A decomino in the magnetic field B = 2

■ · · ·
■ ■ · ·
■ ■ ■ ·
■ ■ ■ ■

These unit squares have the origin at the picture's lower left corner. Bound the lowest eigenvalue λ₁ of the continuum (−i∇ − A)², with curl A = B and hard walls.

Bounds, including that on |A|, are rounded outwards (lower ones down, upper ones up). Percentages come from the printed bounds.

The flux is 2×10/2π = 3.18 quanta. Take A = B(−0.1x − 0.5y + 0.9, 0.5x + 0.1y − 0.9).

hull corner | A/B | squared
(0, 0) | (0.9, −0.9) | 1.62
(4, 0) | (0.5, 1.1) | 1.46
(4, 1) | (0, 1.2) | 1.44
(1, 4) | (−1.2, 0) | 1.44
(0, 4) | (−1.1, −0.5) | 1.46

So |A| ≤ 1.28B, and by the triangle inequality no √λₙ moves faster than 1.28 per unit of B. If the bound so carried for level n exceeds Ritz value n − 1, Lehmann–Goerisch restores tight lower bounds below n. Each step thus spends at least one level. At B = 0, where Lehmann–Goerisch starts the chain from Liu's bound on a higher level, 2.6784 ≤ λ₁ ≤ 2.6787. Each row carries one bound to the next field, checks it against the Ritz value below it, and encloses λ₁ there.

at the old B | new B | carried bound | Ritz | λ₁
λ₂₇ ≥ 43.89 | 0.04 | (√43.89 − 0.0512)² ≥ 43.21 | λ₂₆ ≤ 42.25 | 2.678 to 2.679
λ₂₆ ≥ 41.89 | 0.06 | (√41.89 − 0.0256)² ≥ 41.55 | λ₂₅ ≤ 40.82 | 2.678 to 2.680
λ₂₄ ≥ 39.95 | 0.08 | (√39.95 − 0.0256)² ≥ 39.62 | λ₂₃ ≤ 38.54 | 2.679 to 2.680
λ₂₃ ≥ 38.22 | 0.1 | (√38.22 − 0.0256)² ≥ 37.90 | λ₂₂ ≤ 37.26 | 2.679 to 2.680
λ₂₁ ≥ 36.19 | 0.22 | (√36.19 − 0.1536)² ≥ 34.36 | λ₂₀ ≤ 33.64 | 2.684 to 2.685
λ₂₀ ≥ 33.43 | 0.3 | (√33.43 − 0.1024)² ≥ 32.25 | λ₁₉ ≤ 31.73 | 2.688 to 2.690
λ₁₉ ≥ 31.53 | 0.42 | (√31.53 − 0.1536)² ≥ 29.82 | λ₁₈ ≤ 29.42 | 2.699 to 2.700
λ₁₈ ≥ 29.23 | 0.44 | (√29.23 − 0.0256)² ≥ 28.95 | λ₁₇ ≤ 28.46 | 2.701 to 2.702
λ₁₆ ≥ 27.56 | 0.46 | (√27.56 − 0.0256)² ≥ 27.29 | λ₁₅ ≤ 26.93 | 2.703 to 2.704
λ₁₅ ≥ 26.82 | 0.68 | (√26.82 − 0.2816)² ≥ 23.98 | λ₁₄ ≤ 23.86 | 2.732 to 2.733
λ₁₃ ≥ 23.08 | 0.86 | (√23.08 − 0.2304)² ≥ 20.91 | λ₁₂ ≤ 20.76 | 2.764 to 2.766
λ₁₂ ≥ 20.69 | 0.92 | (√20.69 − 0.0768)² ≥ 19.99 | λ₁₁ ≤ 19.81 | 2.777 to 2.778
λ₁₁ ≥ 19.67 | 1.04 | (√19.67 − 0.1536)² ≥ 18.33 | λ₁₀ ≤ 18.21 | 2.804 to 2.805
λ₁₀ ≥ 18.15 | 1.18 | (√18.15 − 0.1792)² ≥ 16.65 | λ₉ ≤ 16.53 | 2.840 to 2.841
λ₉ ≥ 16.46 | 1.38 | (√16.46 − 0.256)² ≥ 14.44 | λ₈ ≤ 14.23 | 2.899 to 2.900
λ₇ ≥ 13.80 | 1.52 | (√13.80 − 0.1792)² ≥ 12.50 | λ₆ ≤ 12.36 | 2.945 to 2.947
λ₆ ≥ 12.28 | 1.72 | (√12.28 − 0.256)² ≥ 10.55 | λ₅ ≤ 10.41 | 3.019 to 3.020
λ₅ ≥ 10.35 | 1.78 | (√10.35 − 0.0768)² ≥ 9.861 | λ₄ ≤ 9.710 | 3.043 to 3.044
λ₄ ≥ 9.645 | 2 | (√9.645 − 0.2816)² ≥ 7.975 | λ₃ ≤ 7.052 | 3.13634 to 3.13665

After 19 steps with 1331 quintic functions (7.6 s), 3.13634 ≤ λ₁ ≤ 3.13665, a width of 0.068% of the magnetic shift, which is about 3.13665 − 2.6784 = 0.45825. Also 5.003 ≤ λ₂ ≤ 5.005 and 7.047 ≤ λ₃ ≤ 7.052. The Landau bound λ₁ ≥ B reaches 64% of λ₁, and the diamagnetic bound, which is the field-free 2.6784, reaches 85%. Uncertified, the field-free state has the position covariance C ≈ [0.283, −0.076; −0.076, 0.283], so its shift B² det C/tr C ≈ 0.525 in the best linear gauge is 1.15 times the true one.